Order of two Bloch levels at k = (1/2, 0, 1/2) in a body-centred tetragonal lattice with space group I4̄2m

A particle in the infinite continuum has H = −∇² + V, with

V = C₁ + 1.5 C₂
C₁ = cos x cos z + cos y cos z
C₂ = sin 2x sin y sin z + sin x sin 2y sin z

The coordinates are the phases bᵢ·r of the conventional cell's reciprocal basis, so ∇² = ∂x² + ∂y² + 1.5∂z², with energies in units of ħ²b₁²/2m. Reciprocal vectors G = (h, j, l) have integer entries with h + j + l even, and |G|² = h² + j² + 1.5l².

At Bloch vector k = (1/2, 0, 1/2), sector A is odd under (x, y, z) → (−x, y, −z). Sector B is even under (−x, y, −z). Bound their lowest levels, E_A and E_B, and Δ = E_B − E_A.

Bounds are rounded outwards (lower ones down, upper ones up), and each term in a sum's upper bound is rounded up. Percentages and bounds on Δ come from the printed numbers.

Term by term V ≥ −(1×2 + 1.5×2) = −5, and subdividing the cell proves V ≥ v = −2.61.

Sector A has symmetrized waves of kinetic energy 0.625, 1.625, 1.625, …, of which 14 are needed.

function | kinetic energy t | mean square
f₁ = sin(x/2 + z/2) | 0.625 | 1/2
f₂ = sin(x/2 − z/2) cos y | 1.625 | 1/4
f₃ = sin(3x/2 − z/2) | 2.625 | 1/2
f₄ = sin(3x/2 + z/2) sin y | 3.625 | 1/4
f₅ = sin(x/2 − 3z/2) | 3.625 | 1/2
f₆ = sin(x/2 + z/2) sin 2y | 4.625 | 1/4
f₇ = sin(x/2 + 3z/2) cos y | 4.625 | 1/4
f₈ = sin(3x/2 + 3z/2) | 5.625 | 1/2
f₉ = sin(3x/2 − z/2) sin 2y | 6.625 | 1/4
f₁₀ = sin(3x/2 − 3z/2) sin y | 6.625 | 1/4
f₁₁ = sin(5x/2 − z/2) sin y | 7.625 | 1/4
f₁₂ = sin(x/2 − 3z/2) sin 2y | 7.625 | 1/4
f₁₃ = sin(3x/2 + 3z/2) sin 2y | 9.625 | 1/4
f₁₄ = sin(5x/2 + 3z/2) sin y | 10.625 | 1/4

C₁f₁ = −(1/4) f₁ + (1/2) f₂ + (1/4) f₃ − (1/4) f₅ + (1/2) f₇ + (1/4) f₈
C₂f₁ = (1/4) f₄ + (1/4) f₆ + (1/4) f₉ − (1/4) f₁₀ + (1/4) f₁₁ − (1/4) f₁₂ − (1/4) f₁₃ − (1/4) f₁₄
Vf₁ = −0.25 f₁ + 0.5 f₂ + 0.25 f₃ + 0.375 f₄ − 0.25 f₅ + 0.375 f₆ + 0.5 f₇ + 0.25 f₈ + 0.375 f₉ − 0.375 f₁₀ + 0.375 f₁₁ − 0.375 f₁₂ − 0.375 f₁₃ − 0.375 f₁₄

So f₁ has energy θ = 0.625 − 0.25 = 0.375, and squared couplings (after normalization) w₂ = 0.5²/2 = 0.125, w₃ = 0.25² = 0.0625, w₄ = 0.375²/2 = 0.0703125, w₅ = 0.25² = 0.0625, w₆ = 0.375²/2 = 0.0703125, w₇ = 0.5²/2 = 0.125, w₈ = 0.25² = 0.0625, w₉ = 0.375²/2 = 0.0703125, w₁₀ = 0.375²/2 = 0.0703125, w₁₁ = 0.375²/2 = 0.0703125, w₁₂ = 0.375²/2 = 0.0703125, w₁₃ = 0.375²/2 = 0.0703125 and w₁₄ = 0.375²/2 = 0.0703125. W = V − v is nonnegative with mean 2.36 in f₁, so Cauchy–Schwarz gives W ≥ |Wf₁⟩⟨Wf₁|/⟨f₁, Wf₁⟩ (Aronszajn). This rank-one term lifts the lowest level of −∇² + v from −1.985 to at least E, for any E between that and the next level, −0.985, at which Σ w/(t + v − E) ≤ 2.36²/(E + 1.985) − 2.36. At E = −1.03 the left side is 0.125/0.045 + 0.0625/1.045 + 0.1328125/2.045 + 0.1953125/3.045 + 0.0625/4.045 + 0.140625/5.045 + 0.140625/6.045 + 0.0703125/8.045 + 0.0703125/9.045 ≤ 2.778 + 0.060 + 0.065 + 0.065 + 0.016 + 0.028 + 0.024 + 0.009 + 0.008 = 3.053 and the right is at least 3.472, so E_A ≥ −1.03. V averages −0.25 in f₂, so f₁ + u f₂ has energy (0.375 + 0.5 u + 0.6875 u²)/(1 + 0.5 u²), and u = −0.45 gives E_A ≤ 0.27.

Sector B starts at t = 0.625, 1.625, 1.625, …, of which 14 are needed.

function | t | mean square
g₁ = cos(x/2 + z/2) | 0.625 | 1/2
g₂ = cos(x/2 − z/2) cos y | 1.625 | 1/4
g₃ = cos(3x/2 − z/2) | 2.625 | 1/2
g₄ = cos(3x/2 + z/2) sin y | 3.625 | 1/4
g₅ = cos(x/2 − 3z/2) | 3.625 | 1/2
g₆ = cos(x/2 + z/2) sin 2y | 4.625 | 1/4
g₇ = cos(x/2 + 3z/2) cos y | 4.625 | 1/4
g₈ = cos(3x/2 + 3z/2) | 5.625 | 1/2
g₉ = cos(3x/2 − z/2) sin 2y | 6.625 | 1/4
g₁₀ = cos(3x/2 − 3z/2) sin y | 6.625 | 1/4
g₁₁ = cos(5x/2 − z/2) sin y | 7.625 | 1/4
g₁₂ = cos(x/2 − 3z/2) sin 2y | 7.625 | 1/4
g₁₃ = cos(3x/2 + 3z/2) sin 2y | 9.625 | 1/4
g₁₄ = cos(5x/2 + 3z/2) sin y | 10.625 | 1/4

C₁g₁ = (1/4) g₁ + (1/2) g₂ + (1/4) g₃ + (1/4) g₅ + (1/2) g₇ + (1/4) g₈
C₂g₁ = −(1/4) g₄ − (1/4) g₆ + (1/4) g₉ + (1/4) g₁₀ + (1/4) g₁₁ + (1/4) g₁₂ − (1/4) g₁₃ − (1/4) g₁₄
Vg₁ = 0.25 g₁ + 0.5 g₂ + 0.25 g₃ − 0.375 g₄ + 0.25 g₅ − 0.375 g₆ + 0.5 g₇ + 0.25 g₈ + 0.375 g₉ + 0.375 g₁₀ + 0.375 g₁₁ + 0.375 g₁₂ − 0.375 g₁₃ − 0.375 g₁₄

Here θ = 0.625 + 0.25 = 0.875, and w₂ = 0.5²/2 = 0.125, w₃ = 0.25² = 0.0625, w₄ = 0.375²/2 = 0.0703125, w₅ = 0.25² = 0.0625, w₆ = 0.375²/2 = 0.0703125, w₇ = 0.5²/2 = 0.125, w₈ = 0.25² = 0.0625, w₉ = 0.375²/2 = 0.0703125, w₁₀ = 0.375²/2 = 0.0703125, w₁₁ = 0.375²/2 = 0.0703125, w₁₂ = 0.375²/2 = 0.0703125, w₁₃ = 0.375²/2 = 0.0703125 and w₁₄ = 0.375²/2 = 0.0703125. Now W has mean 2.86, and E = −1.01 lies between −1.985 and −0.985. The sum is 0.125/0.025 + 0.0625/1.025 + 0.1328125/2.025 + 0.1953125/3.025 + 0.0625/4.025 + 0.140625/5.025 + 0.140625/6.025 + 0.0703125/8.025 + 0.0703125/9.025 ≤ 5.000 + 0.061 + 0.066 + 0.065 + 0.016 + 0.028 + 0.024 + 0.009 + 0.008 = 5.277, against 2.86²/0.975 − 2.86 ≥ 5.529, so E_B ≥ −1.01. V averages 0.25 in g₂, so g₁ + u g₂ has energy (0.875 + 0.5 u + 0.9375 u²)/(1 + 0.5 u²), and u = −0.45 gives E_B ≤ 0.77.

So far −1.28 ≤ Δ ≤ 1.8, which leaves the order open. Now let P project on a sector's n functions of least kinetic energy, listed above or not. Ritz's upper bound ignores the rest. Schur's lower bound keeps the couplings to them, but lowers V to −2.61 among them. Aronszajn's lowers W = V + 2.61 ≥ 0 to WP(PWP)⁻¹PW, and also bounds the second level, which Temple's inequality needs.

sector | n | Ritz (upper) | Schur | Aronszajn | Temple | (upper − best lower)/splitting | time
A | 1 | 0.38 | −1.09 | −1.03 | no bound | 261% | 4 ms
A | 3 | 0.26 | −0.32 | −0.24 | no bound | 93% | 4 ms
A | 7 | 0.17 | −0.06 | −0.03 | −0.83 | 37% | 5 ms
A | 17 | 0.084 | 0.030 | 0.032 | −0.281 | 9.6% | 7 ms
A | 41 | 0.0474 | 0.0442 | 0.0443 | 0.0076 | 0.57% | 13 ms
A | 91 | 0.04481 | 0.04470 | 0.04470 | 0.04253 | 0.020% | 35 ms
A | 202 | 0.04471259 | 0.04471205 | 0.04471206 | 0.04469231 | 9.8×10⁻⁵% | 93 ms
B | 1 | 0.88 | −1.06 | −1.01 | no bound | 350% | 4 ms
B | 3 | 0.76 | −0.12 | −0.06 | no bound | 152% | 4 ms
B | 7 | 0.71 | 0.45 | 0.49 | −0.74 | 41% | 3 ms
B | 17 | 0.626 | 0.566 | 0.569 | 0.186 | 11% | 6 ms
B | 41 | 0.5877 | 0.5846 | 0.5847 | 0.5405 | 0.56% | 12 ms
B | 91 | 0.58528 | 0.58517 | 0.58517 | 0.58236 | 0.020% | 29 ms
B | 202 | 0.58518187 | 0.58518125 | 0.58518126 | 0.58515243 | 0.00011% | 0.1 s

Hence 0.54046867 ≤ Δ ≤ 0.54046981, and A is lower. Among all the levels at this k (uncertified), E_A is band 1 and E_B is band 2.

First-order perturbation theory gives Δ = 0.5. Second order gives 0.375 − 0.125/1 − 0.0625/2 − 0.1328125/3 − 0.1953125/4 − 0.0625/5 − 0.140625/6 − 0.140625/7 − 0.0703125/9 − 0.0703125/10 ≈ 0.055 for A, which is provably too high, by about 1.9% of |Δ|. For B it gives 0.875 − 0.125/1 − 0.0625/2 − 0.1328125/3 − 0.1953125/4 − 0.0625/5 − 0.140625/6 − 0.140625/7 − 0.0703125/9 − 0.0703125/10 ≈ 0.555, which is provably too low, by about 5.6% of |Δ|.

Against E_B ≈ 0.585, at n = 7 the Ritz value, 0.705, is 0.120 too high and the Schur bound, 0.451, is 0.134 too low. The omitted part of the state has mean kinetic energy 5.9 and mean potential −0.2 (uncertified), where the bound assumes −2.61. Giving every omitted function the least of their kinetic energies, 4.625, makes the Schur bound 0.276, which multiplies its error by 2.3. Using the floor −5 instead makes the Schur bound −0.657, which multiplies its error by 9.3.